The spatial extent of sydnone from energy bounds alone

Sydnone, C₂H₂N₂O₂, is the planar ring O–N–NH–CH–C(O), numbered 1 to 5 in that order, with O6 on C5. The ring atoms lie on a circle in the yz plane, with z pointing from its centre to O1 and numbers increasing from +z towards +y, and outside bonds are radial. It has O1–N2 = 1.35, N2–N3 = 1.29, N3–C4 = 1.34, C4–C5 = 1.45, C5–O1 = 1.41, C5–O6 = 1.20, N–H = 1.01 and C–H = 1.09 Å. Ĥ is the Coulomb Hamiltonian of 8 π electrons (36 more are frozen) in 6 orbitals: π₁² π₂² π₃² π₄² of Hartree–Fock (RHF) in cc-pVDZ, and the 2 virtual π combinations closest to the STO-3G space. Its rounded integrals define a finite-basis problem, not the continuum one. Energies are in mEh, with totals counted from E(RHF) = −335.411 Eh. The Fock levels are π₁ −725 (32% on O1), π₂ −573 (38% on N3), π₃ −521 (41% on O6), π₄ −320 (42% on C4), π₅ 133 (35% on N2) and π₆ 311 (52% on C5). Percentages are uncertified weights of orbitals on atoms and, below, of vectors in excitations i → a of the RHF determinant (only the largest are listed).

ψ is the lowest of 105 ¹A′ states (in Cs), and A is the spatial extent, Σr² over the 8 active electrons, about the centre of nuclear charge (in a₀²). Operators are projected on these states. Enclose ⟨A⟩ in ψ from the concavity of the lowest energy of Ĥ + λA, using a sharp floor under the second level and these trial states, found anew at each λ in fixed orbitals: Ritz vectors in the Hartree–Fock determinant's Krylov spaces. Bounds are rounded outwards. Widths are taken from the printed bounds; other table entries, intermediate steps and diagnostics use unrounded values.

As exceptions, the worked example's bounds on ⟨A⟩, its δ, each λ* and ratios quoted in the text come from the printed numbers. The Ritz bound U is rounded up, and Temple's L down.

Shell by shell, RHF gives 2×8.035 (π₁) + 2×9.491 (π₂) + 2×11.086 (π₃) + 2×10.546 (π₄) ≈ 78.32. A's spectrum lies between A₋ = 58.9 and A₊ = 88.4. With ψ as a trial state, the lowest ¹A′ level of Ĥ + λ(A − 78.3) obeys E₀(λ) ≤ E₀(0) + λ(⟨A⟩ − 78.3). So ⟨A⟩ is enclosed by a Ritz bound U ≥ E₀(0) and Temple's L = E − σ²/(β − E) ≤ E₀(±λ), where E and σ are a trial state's mean energy and spread. β is the second level (at λ = 0, 72% π₄ → π₅) rounded down, and is proved by an untimed Cholesky factorization after lifting the lowest state. λ is in mEh per a₀².

Krylov 4 (4 functions) has U = −62.06. At λ = 5, L = −66.681 − 30.173²/(172 + 66.681) ≈ −70.50, so ⟨A⟩ ≥ 78.3 + (−70.50 + 62.06)/5 ≈ 76.6. At λ = −5, L = −60.680 − 24.679²/(199 + 60.680) ≈ −63.03, so ⟨A⟩ ≤ 78.3 + (−62.06 + 63.03)/5 ≈ 78.5.
λ | E | σ | β | L | ⟨A⟩
−20 | −73.58 | 27.5 | 211 | −76.25 | ≤ 79.1
−10 | −62.30 | 24.3 | 207 | −64.51 | ≤ 78.6
−5 | −60.68 | 24.7 | 199 | −63.03 | ≤ 78.5
−2 | −61.13 | 25.7 | 192 | −63.75 | ≤ 79.2
−1 | −61.54 | 26.2 | 190 | −64.27 | ≤ 80.6
0 | −62.06 | 26.7 | 187 | −64.94 | –
1 | −62.72 | 27.3 | 185 | −65.74 | ≥ 74.6
2 | −63.51 | 28.0 | 182 | −66.70 | ≥ 75.9
5 | −66.68 | 30.2 | 172 | −70.50 | ≥ 76.6
10 | −74.71 | 34.3 | 152 | −79.91 | ≥ 76.5
20 | −101.29 | 42.5 | 104 | −110.11 | ≥ 75.8

Summed over excited states, the uncertified curvature −E₀″(0) is χ = 2×2.66²/379 (43% π₄ → π₆) + 2×3.97²/532 (59% π₃ → π₆) + 2×2.01²/567 (30% π₂ → π₆) + 2×1.41²/691 (10% π₂ π₃ → π₅ π₆) + … ≈ 0.133. If the uncertainty δ = U − L(0) = 2.88 and χ stayed constant, ±λ would give a width of 2δ/λ + χλ, which is least, 1.8, at λ* = √(5.76/0.133) ≈ 6.6. Of the actual 1.9, rounding aside, about 49% comes from the errors of L, 35% from curvature and the rest from the error of U. Upper bounds E cannot replace L: doing so at λ = ±0.2 would claim [77.694, 77.720], and miss the true 77.673.

For each trial space, trying round λ in a range set by λ*, the excitation gap and A's spread, and with the width in units of 0.642, the distance from RHF's 78.315 to the uncertified true 77.673:
trial | dimension | ms each | δ | λ* | best λ tried | lower | upper | width
RHF | 1 | <0.1 | 290 | 66 | ±20 | A₋ | A₊ | 46
Krylov 2 | 2 | 0.2 | 32 | 22 | 10, −20 | 72.5 | 80.8 | 13
Krylov 4 | 4 | 0.3 | 2.9 | 6.6 | ±5 | 76.6 | 78.5 | 3.0
Krylov 6 | 6 | 0.4 | 0.24 | 1.9 | ±2 | 77.41 | 77.92 | 0.79
Krylov 8 | 8 | 0.5 | 0.027 | 0.64 | ±0.5 | 77.58 | 77.76 | 0.28
Krylov 12 | 12 | 0.7 | 0.00013 | 0.044 | ±0.05 | 77.667 | 77.679 | 0.019

From Krylov 4 to Krylov 12, δ shrinks 22000-fold and the width 160-fold. The RHF value, 78.3154, is first excluded by Krylov 6, and Krylov 12 proves that correlation in this space lowers ⟨A⟩ by 0.636 to 0.649 a₀². Of the uncertified shift, −0.642, changes of occupation (chiefly π₂ −0.026, π₃ −0.028, π₄ −0.093, π₅ +0.119 and π₆ +0.042) supply −0.255. The other −0.387 is off-diagonal, A_pq times the density matrix, with its largest terms from π₃–π₆ (2×2.96×(−0.0212) ≈ −0.13), π₂–π₆ (2×2.10×(−0.0229) ≈ −0.096) and π₃–π₅ (2×2.03×(−0.0141) ≈ −0.057).